Bounds on the magnetization curve of the spin-1/2 Heisenberg antiferromagnet on the J₁–J₂ triangular lattice, J = (1, 1)

Spins 1/2 sit on the infinite J₁–J₂ triangular lattice. Its 2D cell has one site (A), and A(1,0) is A shifted by (1,0) cells. Each cell's six bonds form two symmetry classes:
class 1, J₁ = 1: A–A(1,0), A–A(0,1), A–A(1,−1) (first neighbours, making a connected net)
class 2, J₂ = 1: A–A(1,1), A–A(2,−1), A–A(1,−2) (second neighbours, making separate nets)
H = Σ J Sᵢ·Sⱼ − h Σ Sᶻᵢ counts each bond once, with ħ = 1. Bound the ground-state energy per site e at every h ≥ 0, and the field h* at which all spins become polarized.

Decimal bounds and ranges are rounded outwards (lower ends down, upper ends up). Gaps come from the rounded bounds.

Let c₁, c₂ be the mean of ⟨S·S⟩ over each class, and m that of ⟨Sᶻ⟩. Then e = 3c₁ + 3c₂ − hm. A piece with total spin T has Tᶻ ≤ T, so any rising line under its levels, plotted against T, is an operator inequality in Tᶻ. Averaged over the piece's symmetry copies, it holds for these means in any state. S₁, S₂, … are a piece's spins as listed, and a sum of spins shares its letter with its quantum number.

The bond A–A(1,0) has levels −3/4, 1/4 at T = 0, 1, so c₁ ≥ max[−3/4, 2m − 3/4].
The bond A–A(1,1) likewise gives c₂ ≥ max[−3/4, 2m − 3/4].
(a) On the tetrahedron {A, A(1,0), A(0,−1), A(−1,1)}, T = S₁+S₂+S₃+S₄ gives S₁·S₂ + S₁·S₃ + S₁·S₄ + S₂·S₃ + S₂·S₄ + S₃·S₄ = (1/2)T(T+1) − 3/2. Its lowest level for each T is −3/2, −1/2, 3/2 at T = 0, 1, 2, and Tᶻ averages to 4m. So
  3c₁ + 3c₂ ≥ max[−3/2, 4m − 3/2, 8m − 5/2].

Minimizing e under these, with c₁ ≤ 1/4, c₂ ≤ 1/4 and |m| ≤ 1/2, gives a broken line:
h | optimal c₁, c₂ | optimal m | e ≥
0 to 4 | 1/4, −3/4 | 0 | −3/2
4 to 8 | 1/12, −1/4 | 1/4 | −1/2 − (1/4)h
above 8 | 1/4, 1/4 | 1/2 | 3/2 − (1/2)h
As e is concave in h, and its slope is at least −1/2, only the corners need proof, each by a positive combination of the inequalities:
  h = 0: e = 3(c₁ + c₂) ≥ −3/2
  h = 4: e = (3c₁ + 3c₂ − 4m) ≥ −3/2
  h = 8: e = (3c₁ + 3c₂ − 8m) ≥ −5/2

Trial states give upper bounds. In the cone state the spins have an azimuth advancing by 0° and 180° per cell along the axes, and one polar angle θ. So e ≤ −(1/2) sin²θ + (3/2) cos²θ − (1/2)h cos θ, which is least at cos θ = (1/8)h, up to 1.
State 1 has all spins up: c₁ = 1/4, c₂ = 1/4 and m = 1/2, so e ≤ 3/2 − (1/2)h.

The pieces are added one at a time below. Gaps are relative to 0.500, the size of the trial energy at h = 0. The last column is what the inequalities allow once e is at most the trial energy, before that is rounded.
h | e ≥ from bonds | with (a) | e ≤ | gap | m over its saturated value
0 | −4.500 | −1.500 | −0.500 (cone) | 200% | ≤ 0.50
2 | −4.500 | −1.500 | −0.625 (cone) | 175% | ≤ 0.63
4 | −4.500 | −1.500 | −1.000 (cone) | 100% | ≤ 0.75
6 | −4.500 | −2.000 | −1.625 (cone) | 75% | 0.12 to 0.88

Above h = 8 the lower bound equals the polarized state's energy, so h* ≤ 8. The cone is lower than that state up to h = 8. So h* = 8 exactly.